Choosing N-representability conditions beyond P, Q and G: 12 electrons in 8 orbitals of formaldehyde oxide

Formaldehyde oxide (CH₂O₂, SMILES C=[O+][O-], with its heavy atoms numbered from the left). It lies in the xy plane. Bond lengths in Å: C–O2 1.25; O2–O3 1.29. We keep 12 electrons in 8 atom-centred combinations of RHF/6-31G* orbitals, and freeze the other 12. They are 1 = sp(O2→O3), 2 = sp(O3→O2), 3 = s(O3), 4 = sp(O2), 5 = pz(C), 6 = pz(O2), 7 = p(O3), 8 = pz(O3).

H = Σ h_pq E_pq + ½ Σ (pq|rs)(E_pq E_rs − δ_qr E_ps), where E_pq = a_p†a_q + b_p†b_q, and a and b annihilate up and down electrons. Our bounds are for this finite model, defined by these rounded integrals, with h_pq = h_qp, (pq|rs) = (qp|rs) = (rs|pq) and all others zero. Repulsion integrals under 6 were replaced by their mean field. All energies are in millihartree.
h11 = −6928, h22 = −6928, h33 = −6659, h44 = −6115, h55 = −3471, h66 = −6105, h77 = −6276, h88 = −6293, h12 = −563, h13 = −98, h14 = −339, h17 = 12, h23 = −577, h24 = 42, h27 = 9, h34 = 79, h37 = 13, h47 = 89, h56 = −95, h58 = 10, h68 = −72
(11|11) = 1058, (11|22) = 568, (11|33) = 413, (11|44) = 751, (11|55) = 347, (11|66) = 812, (11|77) = 449, (11|88) = 450, (22|22) = 969, (22|33) = 758, (22|44) = 397, (22|55) = 245, (22|66) = 430, (22|77) = 762, (22|88) = 767, (33|33) = 821, (33|44) = 314, (33|55) = 214, (33|66) = 336, (33|77) = 742, (33|88) = 747, (44|44) = 919, (44|55) = 336, (44|66) = 755, (44|77) = 343, (44|88) = 340, (55|55) = 619, (55|66) = 369, (55|77) = 231, (55|88) = 227, (66|66) = 844, (66|77) = 363, (66|88) = 370, (77|77) = 773, (77|88) = 700, (88|88) = 783
(12|12) = 17, (13|13) = 10, (14|14) = 63, (16|16) = 79, (23|23) = 106, (24|24) = 6, (27|27) = 57, (28|28) = 58, (37|37) = 142, (38|38) = 143, (46|46) = 85, (56|56) = 6, (78|78) = 39
(11|12) = 29, (11|13) = −58, (11|14) = 48, (11|23) = 86, (11|34) = −7, (11|47) = −8, (11|56) = −21, (22|12) = 14, (22|13) = 14, (22|14) = 33, (22|23) = 92, (22|24) = −40, (22|34) = −15, (22|47) = −9, (22|56) = −6, (33|12) = −19, (33|13) = 32, (33|14) = 23, (33|23) = −42, (33|24) = −30, (33|34) = −8, (33|68) = −6, (44|13) = −44, (44|14) = 23, (44|17) = −9, (44|23) = 53, (44|24) = 25, (44|27) = −8, (44|37) = −11, (44|47) = 10, (44|56) = −17, (44|68) = −15, (55|13) = −15, (55|14) = −21, (55|17) = 7, (55|23) = 21, (55|27) = 8, (55|37) = 13, (66|12) = 6, (66|13) = −48, (66|14) = 18, (66|23) = 59, (66|24) = 13, (66|56) = −13, (66|68) = −12, (77|13) = 17, (77|14) = 25, (77|23) = 36, (77|24) = −30, (77|34) = −12, (88|13) = 18, (88|14) = 25, (88|23) = 36, (88|24) = −30, (88|34) = −12
(12|23) = 22, (12|68) = 6, (13|23) = −17, (14|17) = −7, (14|23) = 6, (14|24) = −6, (14|27) = −10, (14|34) = −7, (14|37) = −10, (14|56) = −7, (15|16) = −7, (15|46) = −7, (16|18) = 8, (16|28) = 15, (16|36) = −7, (16|38) = 15, (16|45) = −6, (16|46) = 38, (17|37) = 7, (18|38) = 8, (23|34) = −6, (23|68) = 7, (24|37) = −6, (26|28) = 6, (26|38) = 9, (26|46) = 6, (27|37) = 40, (28|38) = 41, (28|46) = 7, (38|46) = 8, (45|46) = −7

How cheaply can we bound the energy E of the lowest singlet to within 0.7? The variational 2-RDM (two-electron reduced density matrix) lower bound, or bootstrap, is a semidefinite program. Its unknowns are the one- and two-body moments (expectation values), and it minimizes ⟨H⟩ under conditions that the true state meets. The moments that it finds, the minimizer, need not be those of any state. They can be taken real, and averaged over spin rotations and the changes of orbitals' signs that leave H unchanged. We start with the sum rules ⟨N⟩ = 12, ⟨E_pq N⟩ = 12⟨E_pq⟩ and ⟨S²⟩ = 0, and with ⟨O†O⟩ ≥ 0 for every O that removes two electrons (the P condition), adds two (Q) or moves one (G). At each step we try further conditions, going on to larger ones, up to a limit, if none gains much. We shortlist them by their results, and from that list keep the cheapest that meets the target, or else the cheapest that gains at least two thirds as much as the best.

For orbital 1, say, α1 = a1†a1, β1 = b1†b1, α1′ = 1 − α1, n1 = E11, m1 = 2 − n1, q1 = n1 − 1, S1 is its spin, and z1 and s1 project on zero and single occupation. A configuration lists the number of electrons in each orbital. The upper bound comes from a trial state, here the lowest singlet eigenvector, at −42519.34. Its main configurations, with their weights rounded down, are 11221122 23.1%, 20221122 18.4%, 11221221 16.9%, 11220222 9.6%, 20220222 6.0%, 02221221 5.6%. Numbers are computed in floating point unless they are called proved. Proved bounds are rounded outwards. Unproved energies and gains can be off by 1 in their last digit, as we round them so that they add up. Working uses the printed numbers, an expectation value given without working uses the unrounded moments, and a 0 may be a small number rounded.

Step 1. P, Q and G give −42524.44, which leaves a gap of 5.10. We show a few of the moments, rounded, in units of 10⁻⁴. We mostly pick ones that differ a lot from the trial state's, or that a test below depends on.
moment | meaning | trial state | minimizer
q5 | excess electrons in pz(C) | −890 | −841
s5 | pz(C) singly occupied | 7376 | 7420
S1·S5 | spin correlation of sp(O2→O3) and pz(C) | −57 | −144
S2·S6 | spin correlation of sp(O3→O2) and pz(O2) | −112 | −210
S6·S8 | spin correlation of pz(O2) and pz(O3) | −347 | −386
E28² | a pair from pz(O3) to sp(O3→O2) | −246 | −387
E65m5 | an electron from pz(C) to pz(O2), times holes in pz(C) | 3968 | 3914
Against the trial state, the minimizer changes the terms of H that move no electrons by −7.8. Among the others, it saves most on moving a pair from pz(O3) to sp(O3→O2) (−0.8), then an electron from s(O3) to sp(O2→O3) (−0.7), then an electron from s(O3) to sp(O3→O2) (−0.6).

To find the numbered tests, we scan thousands of simple inequalities at the minimizer, and pick a few that it breaks, favouring short ones with a large estimated gain.

(1) X = β5 + β6 + α8′ − β8′ − 1 takes integer values, so X(X − 1) ≥ 0.
⟨½X(X − 1)⟩ = ⟨1 − β5 − β6 − α8′ + 2 β8′ + β5β6 + β5α8′ − β5β8′ + β6α8′ − β6β8′ − α8′β8′⟩ = 10000 − 4579 − 7134 − 1714 + 2(1714) + 1715 + 272 − 1704 + 1451 − 1708 − 36 = −9, which is impossible. The trial state gives 6.4.

Erdahl's T1 condition is ⟨O†O + OO†⟩ ≥ 0 for any sum O of products of three annihilators. The three-body terms cancel.
(2) This tests the amplitude for moving an electron from pz(C) to pz(O2) with the T1 operators u = a5b5a6, v = a5a6b6 and w = a5a6b8, writing (u,v) for ⟨u†v + vu†⟩.
(u,u) = ⟨α5β5α6 + α5′β5′α6′⟩ = ⟨1 − α5 − β5 − α6 + α5β5 + α5α6 + β5α6⟩ = 257
(v,v) = ⟨α5α6β6 + α5′α6′β6′⟩ = ⟨1 − α5 − α6 − β6 + α5α6 + α5β6 + α6β6⟩ = 1452
(w,w) = ⟨α5α6β8 + α5′α6′β8′⟩ = ⟨β8′ + α5α6 − α5β8′ − α6β8′⟩ = 1706
(u,v) = ⟨b6†b5 − b6†b5α5 − b6†b5α6⟩ = −608
(u,w) = ⟨b5†b8 − b5†b8α5 − b5†b8α6⟩ = 185
(v,w) = ⟨−b6†b8 + b6†b8α5 + b6†b8α6⟩ = 71
For O = 7u + 3v − w, (O,O) = 49(257) + 9(1452) + 1706 + 42(−608) − 14(185) − 6(71) = −1185, which is impossible. The trial state gives 429.

T2 is like T1, but for products of a creator followed by two annihilators. T2′ extends T2 by letting each of its two squares add its own single annihilators, on any of the same orbitals, to O. Braces limit O to some orbitals. Three sets in braces give the orbitals for each of O's three factors. Doublet or quartet limits O to that spin. We can ask that a few orbitals have a positive reduced density matrix, with only the electron numbers and spins that the other orbitals can complete. Its higher moments are new unknowns, shared with any other condition on those orbitals.
A condition's cost is its number of Lagrange multipliers: one for an equation or inequality, and r(r + 1)/2 for each spin block with r rows, which makes 6304 for P, Q and G. Its least eigenvalue is that of its matrix at the current minimizer, in the moments' units, with a row for each distinct product of operators. Its gain is the rise in the bound when we add it and solve again. A density matrix has a row for each allowed state. Higher moments are chosen to make the least eigenvalue as large as possible, even where kept conditions share them.
To search for good orbitals for a type of condition, we estimate the gains of many choices, solve with up to three of the most promising, and list the best. Other candidates may just take the orbitals of a numbered test. In all we solve with 10 conditions, and list 7.
condition | cost | least eigenvalue | gain
T1 on {5}{5,6}{6,8} | 16 | −22 | 0.13
(1) for every choice of orbitals | 168 | – | 0.08
(2) for every choice of orbitals | 336 | – | 0.11
density matrices of {1,2,7}, {1,5,7}, {5,6,7} and {5,6,8} | 364 | −2.7 | 0.45
T2 on {1,2,3,4}†{5,6}{5,8} | 484 | −52 | 0.80
T2′ on {1,2,3,4}†{5,8}{5,6,8} | 1159 | −55 | 0.93
quartet T2 on {1,2,5,6,8} | 1275 | −30 | 0.95
We keep T2 on {1,2,3,4}†{5,6}{5,8}, and the gap falls to 4.30.

Step 2.
moment | meaning | trial state | minimizer
S1·S6 | spin correlation of sp(O2→O3) and pz(O2) | 106 | 172
S2·S5 | spin correlation of sp(O3→O2) and pz(C) | 48 | 98
S2·S6 | spin correlation of sp(O3→O2) and pz(O2) | −112 | −182
E13 | an electron from s(O3) to sp(O2→O3) | 182 | 190
E23 | an electron from s(O3) to sp(O3→O2) | −60 | −51

We solve with 16 conditions, and list 9.
condition | cost | least eigenvalue | gain
density matrices of {1,2,3}, {1,2,7}, {5,6,7} and {5,6,8} | 364 | −0.89 | 0.18
quartet T2 on {1,2,3,6,8}†{1,6,8}{5,6,8} | 465 | −11 | 0.14
density matrices of {1,2,3,4} and {2,5,6,8} | 1014 | −1.1 | 0.65
T2′ on {5,6,8}†{1,2}{5,6,8} | 1252 | −17 | 0.24
quartet T2 on {1,2,5,6,8} | 1275 | −16 | 0.42
T2 on {5,6,8}†{1,2,6}{2,5,8} | 1626 | −12 | 0.16
T1 on {1,2,3,5,6,8} | 2695 | −10 | 0.06
T2′ on {1,2,5,6,8}†{2,5,8}{5,6,8} | 3705 | −11 | 0.25
quartet T2 on {1,2,3,5,6,8} | 4095 | −20 | 1.18
We keep quartet T2 on {1,2,3,5,6,8}, and the gap falls to 3.12.

Step 3. The unit is now 10⁻⁵.
moment | meaning | trial state | minimizer
z7 | p(O3) empty | 83 | 133
q2m8 | excess electrons in sp(O3→O2) times holes in pz(O3) | 24 | 380
S5·S7 | spin correlation of pz(C) and p(O3) | 0 | −136
E13 | an electron from s(O3) to sp(O2→O3) | 1820 | 1905
E14 | an electron from sp(O2) to sp(O2→O3) | 1697 | 1939

(3) W = 2 S5·S7 + S6·S7 vanishes unless p(O3) has an unpaired electron. If only orbital 5 has one too, W ≥ −3/2, and if only 6 has, W ≥ −¾. If both have, W is ¾ in the quartet and −¾ ± ½√3 in the doublets. So, rounding down, W ≥ −(13/8) s7.
⟨(13/8) s7 + 2 S5·S7 + S6·S7⟩ = (13/8)(114) + 2(−136) + (−18) ≈ −105, which is impossible. The trial state gives 13.4.

(4) The spin of p(O3) can't pair fully with pz(C) and pz(O2) at once. They have spin j ≤ 1, and its product with a spin ½ is at least −(j + 1)/2. So S7·(S5 + S6) ≥ −s7.
⟨s7 + S5·S7 + S6·S7⟩ = 114 + (−136) + (−18) = −40, which is impossible. The trial state gives 8.1.

We solve with 18 conditions, and list 12. From a long list like this one we also drop some at random, but never the best of all.
condition | cost | least eigenvalue | gain
(3) alone | 1 | – | 0.05
density matrix of {5,6,7} | 91 | −5.0 | 0.06
quartet T2 on {3,7}†{1,4,5,6,7,8}{2,4,5,6,7,8} | 903 | −57 | 0.08
density matrices of {1,2,3,4} and {2,5,6,8} | 1014 | −3.3 | 0.16
T2′ on {1,5,6,7} | 2928 | −50 | 0.08
quartet T2 on {1,2,4,5,6,8} | 4095 | −84 | 0.31
T1 on {1,2,3,4,6,7,8} | 6958 | −63 | 0.10
quartet T2 on {1,4,5,6,7,8}†{1,4,5,6,7,8}{2,4,5,6,7,8} | 8001 | −81 | 0.35
T2′ on {1,2,3,4,6} | 10455 | −81 | 0.20
all of T1 | 15792 | −82 | 0.19
T2′ on {1,2,4,5,6,8}†{1,2,5,8}{1,2,4,5,6,8} | 24480 | −190 | 0.84
T2 on {1,2,4,5,6,8}†{1,2,4,5,6}{1,2,5,6,8} | 25005 | −129 | 0.54
We keep T2′ on {1,2,4,5,6,8}†{1,2,5,8}{1,2,4,5,6,8}, and the gap falls to 2.28.

Step 4. The unit is now 10⁻⁴.
moment | meaning | trial state | minimizer
q2m8 | excess electrons in sp(O3→O2) times holes in pz(O3) | 2 | 34
S1·S5 | spin correlation of sp(O2→O3) and pz(C) | −57 | −71
S5·S7 | spin correlation of pz(C) and p(O3) | 0 | −10
E13 | an electron from s(O3) to sp(O2→O3) | 182 | 191
E23 | an electron from s(O3) to sp(O3→O2) | −60 | −49
Against the trial state, the minimizer changes the terms of H that move no electrons by −2.26. Among the others, it saves most on moving an electron from s(O3) to sp(O2→O3) (−0.88), then an electron from s(O3) to sp(O3→O2) (−0.64), then an electron from sp(O2) to sp(O2→O3) (−0.50).

We solve with 7 conditions, and list 6.
condition | cost | least eigenvalue | gain
density matrix of {2,5,6,7} | 507 | −0.47 | 0.07
density matrices of {1,5,6,7} and {2,5,6,7} | 1014 | −0.47 | 0.08
all of T1 | 15792 | −6.8 | 0.13
T2 on {2,6,7,8}†{1,2,3,4,7}{2,3,5,6,8} | 20936 | −4.3 | 0.07
T2 on {1,2,4,5,6,8}†{1,2,4,5,6}{1,2,5,6,8} | 25005 | −1.2 | 0.02
quartet T2 | 25200 | −7.6 | 0.56
The last addition has cut the gain of T2 on {1,2,4,5,6,8}†{1,2,4,5,6}{1,2,5,6,8} from 0.54 to 0.02. We keep quartet T2, and the gap falls to 1.72.

In one more step we solve with 2 conditions, but the one that we would keep narrows the gap by only 9%. We stop without it.

These four additions cost 54259, and fall short of the target. Leaving out each addition in turn would lose 0.00, 0.00, 0.21 and 0.56. For comparison, P, Q and G would leave 3.98 with all of T1 at a cost of 15792, or 0.33 with all of T2′ at a cost of 164856.

For the conditions that we kept, the Lagrange multipliers write H as a constant plus terms with nonnegative expectation values (a sum-of-squares certificate, too long to print). Rounding them and the trial state, checking in exact arithmetic and rounding the result outwards proves −42521.06 ≤ E ≤ −42519.33.
Evaluating the certificate in the trial state shows where the remaining gap is, rounded so as to add up: 0.07 in P, 0.14 in Q, 0.83 in G, 0.30 in T2′ on {1,2,4,5,6,8}†{1,2,5,8}{1,2,4,5,6,8} and 0.38 in quartet T2. The other conditions have under 0.01 each.